N-representability conditions along a potential curve: starting from one C≡N bond of protonated hydrogen cyanide

We compare three geometries.
A. Protonated hydrogen cyanide (CH₂N⁺, SMILES C#[NH+]). It lies along z. Bond lengths in Å: C–N 1.13.
B. Protonated hydrogen cyanide, with its C–N bond stretched from 1.13 to 1.45 Å. It lies along z.
C. Protonated hydrogen cyanide, with its C–N bond stretched from 1.13 to 1.95 Å. It lies along z.

We keep 6 electrons in 6 localized RHF/6-31G orbitals, and freeze the other 8. Filled in the mean field: 1 = σ(C–N), 2 = πx(C–N), 3 = πy(C–N). Empty: 4 = πx*(C–N), 5 = πy*(C–N), 6 = σ*(C–N).

H = Σ h_pq E_pq + ½ Σ (pq|rs)(E_pq E_rs − δ_qr E_ps), where E_pq = a_p†a_q + b_p†b_q, and a and b annihilate up and down electrons. Our bounds are for this finite model, defined by these rounded integrals, with h_pq = h_qp, (pq|rs) = (qp|rs) = (rs|pq) and all others zero. Repulsion integrals under 6 were replaced by their mean field. All energies are in millihartree. H leaves out the nuclear repulsion and the frozen electrons' energy, which change with the geometry, so only the gaps can be compared between geometries. Each integral is given at A/B/C.
h11 = −4720/−4010/−3095, h22 = −3531/−3167/−2840, h33 = −3531/−3167/−2840, h44 = −3045/−2857/−2550, h55 = −3045/−2857/−2550, h66 = −2845/−3060/−2963, h16 = 265/266/316, h24 = 257/270/286, h35 = 257/270/286
(11|11) = 841/726/515, (11|22) = 610/531/426, (11|33) = 610/531/426, (11|44) = 574/511/432, (11|55) = 574/511/432, (11|66) = 779/704/553, (22|22) = 554/505/487, (22|33) = 509/465/448, (22|44) = 527/474/407, (22|55) = 489/441/380, (22|66) = 595/537/496, (33|33) = 554/505/487, (33|44) = 489/441/380, (33|55) = 527/474/407, (33|66) = 595/537/496, (44|44) = 553/517/489, (44|55) = 508/475/447, (44|66) = 590/543/467, (55|55) = 553/517/489, (55|66) = 590/543/467, (66|66) = 778/730/653
(12|12) = 89/58/28, (13|13) = 89/58/28, (14|14) = 33/26/21, (15|15) = 33/26/21, (16|16) = 152/180/180, (23|23) = 23/20/20, (24|24) = 156/160/156, (25|25) = 15/14/12, (26|26) = 36/31/27, (34|34) = 15/14/12, (35|35) = 156/160/156, (36|36) = 36/31/27, (45|45) = 22/21/21, (46|46) = 51/43/31, (56|56) = 51/43/31
(11|16) = −65/−45/0, (11|24) = −44/−37/−6, (11|35) = −44/−37/−6, (22|16) = −54/−60/−84, (22|24) = −65/−75/−101, (22|35) = −55/−64/−87, (33|16) = −54/−60/−84, (33|24) = −55/−64/−87, (33|35) = −65/−75/−101, (44|16) = 0/15/48, (44|24) = 6/20/52, (44|35) = 0/14/42, (55|16) = 0/15/48, (55|24) = 0/14/42, (55|35) = 6/20/52, (66|16) = −49/−33/−62, (66|24) = −26/−25/−54, (66|35) = −26/−25/−54
(12|14) = −7/0/6, (12|26) = −8/−9/−10, (12|46) = 61/45/27, (13|15) = −7/0/6, (13|36) = −8/−9/−10, (13|56) = 61/45/27, (14|26) = 33/28/19, (14|46) = 0/8/12, (15|36) = 33/28/19, (15|56) = 0/8/12, (16|24) = 116/130/134, (16|35) = 116/130/134, (23|25) = 0/−6/−7, (23|34) = 0/−6/−7, (23|45) = 19/17/14, (24|35) = 126/131/131, (25|34) = 15/14/12

We want one set of conditions that bounds the energy E of the lowest singlet well at all three geometries. Which are needed where? The variational 2-RDM (two-electron reduced density matrix) lower bound, or bootstrap, is a semidefinite program. Its unknowns are the one- and two-body moments (expectation values), and it minimizes ⟨H⟩ under conditions that the true state meets. The moments that it finds, the minimizer, need not be those of any state. They can be taken real, and averaged over spin rotations and the changes of orbitals' signs that leave H unchanged. We start with the sum rules ⟨N⟩ = 6, ⟨E_pq N⟩ = 6⟨E_pq⟩ and ⟨S²⟩ = 0, and with ⟨O†O⟩ ≥ 0 for every O that removes two electrons (the P condition), adds two (Q) or moves one (G). At each step we try further conditions, going on to larger ones, up to a limit, if none gains much. We shortlist them by their results, and from that list keep the cheapest that lowers the largest gap at least two thirds as much as the best.

For orbital 1, say, α1 = a1†a1, β1 = b1†b1, α1′ = 1 − α1, n1 = E11, m1 = 2 − n1, S1 is its spin, and z1 and d1 project on zero and double occupation. Numbers are computed in floating point unless they are called proved. Proved bounds are rounded outwards. Unproved energies and gains can be off by 1 in their last digit, as we round them so that they add up. Working uses the printed numbers, an expectation value given without working uses the unrounded moments, and a 0 may be a small number rounded.

The upper bounds come from trial states. Their main configurations are given as the number of electrons in each orbital, with their weights rounded down.
At A, the lowest singlet eigenvector is at −15211.089, with 222000 93.1%, 211110 2.1%, 202200 1.6%, 220020 1.6%, 112101 0.38%, 121011 0.38%.
At B, the lowest singlet eigenvector is at −13288.160, with 222000 85.0%, 202200 3.6%, 220020 3.6%, 211110 3.5%, 112101 0.96%, 121011 0.96%.
At C, the lowest singlet eigenvector is at −11284.289, with 222000 58.8%, 202200 7.3%, 220020 7.3%, 211110 5.8%, 212100 3.0%, 221010 3.0%.

Step 1. P, Q and G leave gaps of 4.888, 11.686 and 26.175.

We look at A. We show a few of the moments, rounded, in units of 10⁻⁴. We mostly pick ones that differ a lot from the trial state's, or that a test below depends on.
moment | meaning | trial state | minimizer
m2 | holes in πx(C–N) | 643 | 721
n4 | electrons in πx*(C–N) | 642 | 721
n5 | electrons in πy*(C–N) | 642 | 721
m1n6 | holes in σ(C–N) times electrons in σ*(C–N) | 141 | 178
E61² | a pair from σ(C–N) to σ*(C–N) | −745 | −848
E12E64 | electrons from πx(C–N) to σ(C–N) and from πx*(C–N) to σ*(C–N) | −25 | −43
E42E53 | electrons from πx(C–N) to πx*(C–N) and from πy(C–N) to πy*(C–N) | −2771 | −3052
Against the trial state, the minimizer changes the terms of H that move no electrons by +8.54. Among the others, it saves most on moving two electrons from πx(C–N) and πy(C–N) to πx*(C–N) and πy*(C–N) (−7.17).

To find the numbered tests, we scan thousands of simple inequalities at the minimizer, and pick a few that it breaks, favouring short ones with a large estimated gain.

Erdahl's T2 condition is ⟨O†O + OO†⟩ ≥ 0 for any sum O of products of a creator followed by two annihilators. The three-body terms cancel. T2′ extends T2 by letting each of its two squares add its own single annihilators, on any of the same orbitals, to O.
(1) This tests the amplitude for moving two electrons from πx(C–N) and πx*(C–N) to σ(C–N) and σ*(C–N) with the T2′ operators u = n6a2, v = m1a2 and w = E46a1, writing (u,v) for ⟨u†v + vu†⟩.
(u,u) = ⟨n6 + 2 d6⟩ = 127 + 2(25) = 177
(v,v) = ⟨m1 + 2 z1⟩ = 127 + 2(27) = 181
(w,w) = ⟨n6 + ½ m1n4 − ½ m1n6 − ½ n4n6 − 2 S4·S6⟩ = 127 + ½(73) − ½(178) − ½(88) − 2(−30) = 90.5
(u,v) = ⟨m1n6⟩ = 178
(u,w) = ⟨−½ E12E64⟩ = −½(−43) = 21.5
(v,w) = ⟨½ E12E64⟩ = ½(−43) = −21.5
For O = 3u − 3v − w, (O,O) = 9(177) + 9(181) + 90.5 − 18(178) − 6(21.5) + 6(−21.5) = −149.5, which is impossible. The trial state gives 125. Mixing in 149.5/274.5 ≈ 54% of the trial state would repair it, so alone it can close at most that much of the gap.

We look at B.
moment | meaning | trial state | minimizer
n4 | electrons in πx*(C–N) | 1372 | 1634
n5 | electrons in πy*(C–N) | 1372 | 1634
m1n6 | holes in σ(C–N) times electrons in σ*(C–N) | 472 | 592
E64² | a pair from πx*(C–N) to σ*(C–N) | 96 | 153
E42E53 | electrons from πx(C–N) to πx*(C–N) and from πy(C–N) to πy*(C–N) | −3188 | −3680
Against the trial state, the minimizer changes the terms of H that move no electrons by +16.68. Among the others, it saves most on moving two electrons from πx(C–N) and πy(C–N) to πx*(C–N) and πy*(C–N) (−13.14), then a pair from πx(C–N) to πx*(C–N) (−5.89), then a pair from πy(C–N) to πy*(C–N) (−5.89).

T1 is like T2, but for products of three annihilators.
(2) This tests the amplitude for moving a pair from πx*(C–N) to σ*(C–N) with the T1 operators u = a1a6b6, v = a1a4b4 and w = a1a5b5.
(u,u) = ⟨α1α6β6 + α1′α6′β6′⟩ = ⟨½ m1 + d6 − ½ m1n6⟩ = ½(389) + 103 − ½(592) = 1.5
(v,v) = ⟨α1α4β4 + α1′α4′β4′⟩ = ⟨½ m1 + d4 − ½ m1n4⟩ = ½(389) + 534 − ½(188) = 634.5
(w,w) = ⟨α1α5β5 + α1′α5′β5′⟩ = ⟨½ m1 + d5 − ½ m1n5⟩ = ½(389) + 534 − ½(188) = 634.5
(u,v) = ⟨a6†b6†b4a4⟩ = ⟨½ E64²⟩ = ½(153) = 76.5
(u,w) = ⟨a6†b6†b5a5⟩ = ⟨½ E65²⟩ = ½(153) = 76.5
(v,w) = ⟨a5†b5†b4a4⟩ = ⟨½ E54²⟩ = ½(79) = 39.5
For O = 11u − v − w, (O,O) = 121(1.5) + 634.5 + 634.5 − 22(76.5) − 22(76.5) + 2(39.5) = −1836.5, which is impossible. The trial state gives 197.

We look at C. The unit is now 10⁻³.
moment | meaning | trial state | minimizer
m1 | holes in σ(C–N) | 150 | 157
m2 | holes in πx(C–N) | 346 | 391
m3 | holes in πy(C–N) | 346 | 391
m1n6 | holes in σ(C–N) times electrons in σ*(C–N) | 183 | 224
E42 | an electron from πx(C–N) to πx*(C–N) | 112 | 78
Against the trial state, the minimizer changes the terms of H that move no electrons by +20.10. Among the others, it saves most on moving an electron from πx(C–N) to πx*(C–N) (−20.74), then an electron from πy(C–N) to πy*(C–N) (−20.74), then a pair from σ(C–N) to σ*(C–N) (−15.59).

(3) X = n6 − m1, the electrons in σ(C–N) and σ*(C–N) less 2, takes integer values, so X² ≥ X.
⟨X⟩ = ⟨n6 − m1⟩ = 162 − 157 = 5
⟨X²⟩ = ⟨m1 + n6 + 2 z1 + 2 d6 − 2 m1n6⟩ = 157 + 162 + 2(30) + 2(35) − 2(224) = 1
⟨½X(X − 1)⟩ = ½(1) − ½(5) = −2, which is impossible. The trial state gives 2.4. So alone it can close at most 2/4.4 ≈ 45% of the gap.

(4) This tests the amplitude for moving a pair from πx(C–N) to σ*(C–N) with the T1 operators u = a1a6b6, v = a1a2b2 and w = a1a3b3.
(u,u) = ⟨α1α6β6 + α1′α6′β6′⟩ = ⟨½ m1 + d6 − ½ m1n6⟩ = ½(157) + 35 − ½(224) = 1.5
(v,v) = ⟨α1α2β2 + α1′α2′β2′⟩ = ⟨1 − ½ m1 − m2 + z2 + ½ m1m2⟩ = 1000 − ½(157) − 391 + 128 + ½(85) = 701
(w,w) = ⟨α1α3β3 + α1′α3′β3′⟩ = ⟨1 − ½ m1 − m3 + z3 + ½ m1m3⟩ = 1000 − ½(157) − 391 + 128 + ½(85) = 701
(u,v) = ⟨a6†b6†b2a2⟩ = ⟨½ E62²⟩ = ½(−103) = −51.5
(u,w) = ⟨a6†b6†b3a3⟩ = ⟨½ E63²⟩ = ½(−103) = −51.5
(v,w) = ⟨a3†b3†b2a2⟩ = ⟨½ E32²⟩ = ½(4) = 2
For O = 17u + v + w, (O,O) = 289(1.5) + 701 + 701 + 34(−51.5) + 34(−51.5) + 2(2) = −1662.5, which is impossible. The trial state gives 373.

Braces limit O to some orbitals. Three sets in braces give the orbitals for each of O's three factors. Doublet or quartet limits O to that spin. We can ask that a few orbitals have a positive reduced density matrix, with only the electron numbers and spins that the other orbitals can complete. Its higher moments are new unknowns, shared with any other condition on those orbitals.
A condition's cost is its number of Lagrange multipliers: one for an equation or inequality, and r(r + 1)/2 for each spin block with r rows, which makes 2034 for P, Q and G. Its gain is the rise in the bound when we add it and solve again.
To search for good orbitals for a type of condition, we estimate the gains of many choices at one geometry, solve with up to three of the most promising, and list the best at that geometry. Other candidates may just take the orbitals of a numbered test. In all we solve with 41 conditions, and list 16. From a long list like this one we also drop some at random, but never the best of all at that geometry.
condition | cost | gain at A | gain at B | gain at C | largest gap
(1) alone | 1 | 0.102 | 0.219 | 0.342 | 25.833
(3) alone | 1 | 0.000 | 0.038 | 0.217 | 25.958
(1) with any coefficients | 6 | 0.103 | 0.245 | 0.465 | 25.710
(4) with any coefficients | 6 | 0.202 | 0.262 | 0.910 | 25.265
density matrix of {1,6} | 15 | 0.007 | 0.038 | 0.221 | 25.954
T1 on {1,5,6} | 37 | 0.115 | 0.166 | 0.361 | 25.814
quartet T2 on {2,4,5} | 45 | 0.000 | 0.000 | 0.110 | 26.065
T1 on {1}{4,5,6}{4,5,6} | 51 | 0.194 | 0.167 | 0.677 | 25.498
quartet T2 on {3,5}†{2,4,6}{1,4,5,6} | 171 | 0.081 | 0.172 | 0.295 | 25.880
quartet T2 on {4,5,6}†{1,5,6}{4,5,6} | 171 | 0.005 | 0.008 | 0.453 | 25.722
T1 on {1,4,5,6} | 220 | 0.252 | 0.380 | 1.016 | 25.159
T2′ on {1,2,3,4,5}†{1,6}{1,6} | 543 | 0.124 | 0.656 | 1.993 | 24.182
T2′ on {1,4,6} | 606 | 0.122 | 0.230 | 0.716 | 25.459
T1 on {1,2,3,4,6} | 875 | 0.656 | 1.621 | 3.369 | 22.806
quartet T2 on {1,2,4,5,6} | 1275 | 0.248 | 1.019 | 2.772 | 23.403
T1 on {1,3,6}{1,2,3,6}{2,3,4,5,6} | 1411 | 1.372 | 3.229 | 5.119 | 21.056
We keep T1 on {1,3,6}{1,2,3,6}{2,3,4,5,6}, and the gaps become 3.516, 8.457 and 21.056.

Step 2. The largest gap is at C.
moment | meaning | trial state | minimizer
S2·S5 | spin correlation of πx(C–N) and πy*(C–N) | −7 | 5
S3·S4 | spin correlation of πy(C–N) and πx*(C–N) | −7 | 5
S4·S5 | spin correlation of πx*(C–N) and πy*(C–N) | −46 | −63
E42 | an electron from πx(C–N) to πx*(C–N) | 112 | 73
E42E53 | electrons from πx(C–N) to πx*(C–N) and from πy(C–N) to πy*(C–N) | −242 | −313

We solve with 11 conditions, and list 5.
condition | cost | gain at A | gain at B | gain at C | largest gap
doublet T1 on {2,3,4,5} | 210 | 0.040 | 0.097 | 0.307 | 20.749
density matrix of {2,3,4,5} | 860 | 0.116 | 0.456 | 5.248 | 15.808
T1 on {1,2,4,5,6} | 875 | 0.047 | 0.141 | 0.183 | 20.873
T1 on {2,3,4,5,6} | 875 | 0.045 | 0.140 | 0.397 | 20.659
quartet T2 on {1,2,4,5,6} | 1275 | 0.072 | 0.370 | 0.809 | 20.247
We keep the density matrix of {2,3,4,5}, and the gaps become 3.400, 8.001 and 15.808.

In one more step we find no promising test that differs much from the earlier ones. We solve with 14 conditions, but the one that we would keep lowers the largest gap by only 9%. We stop without it.

The non-parallelity error, the largest gap less the smallest, has gone from 21.287 to 12.408. For comparison, P, Q and G would leave 3.204, 7.933 and 20.138 with all of T1 at a cost of 2695, or 0.897, 2.735 and 10.384 with all of T2′ at a cost of 30201.

For the conditions that we kept, the Lagrange multipliers write H as a constant plus terms with nonnegative expectation values (a sum-of-squares certificate, too long to print). Rounding them and the trial states, checking in exact arithmetic and rounding the result outwards proves −15214.490 ≤ E(A) ≤ −15211.088, −13296.162 ≤ E(B) ≤ −13288.159 and −11300.098 ≤ E(C) ≤ −11284.289.
Evaluating the certificate in the trial state shows where the remaining gap at C is, rounded so as to add up: 0.279 in P, 0.943 in Q, 10.033 in G, 1.160 in T1 on {1,3,6}{1,2,3,6}{2,3,4,5,6} and 3.393 in the density matrix of {2,3,4,5}.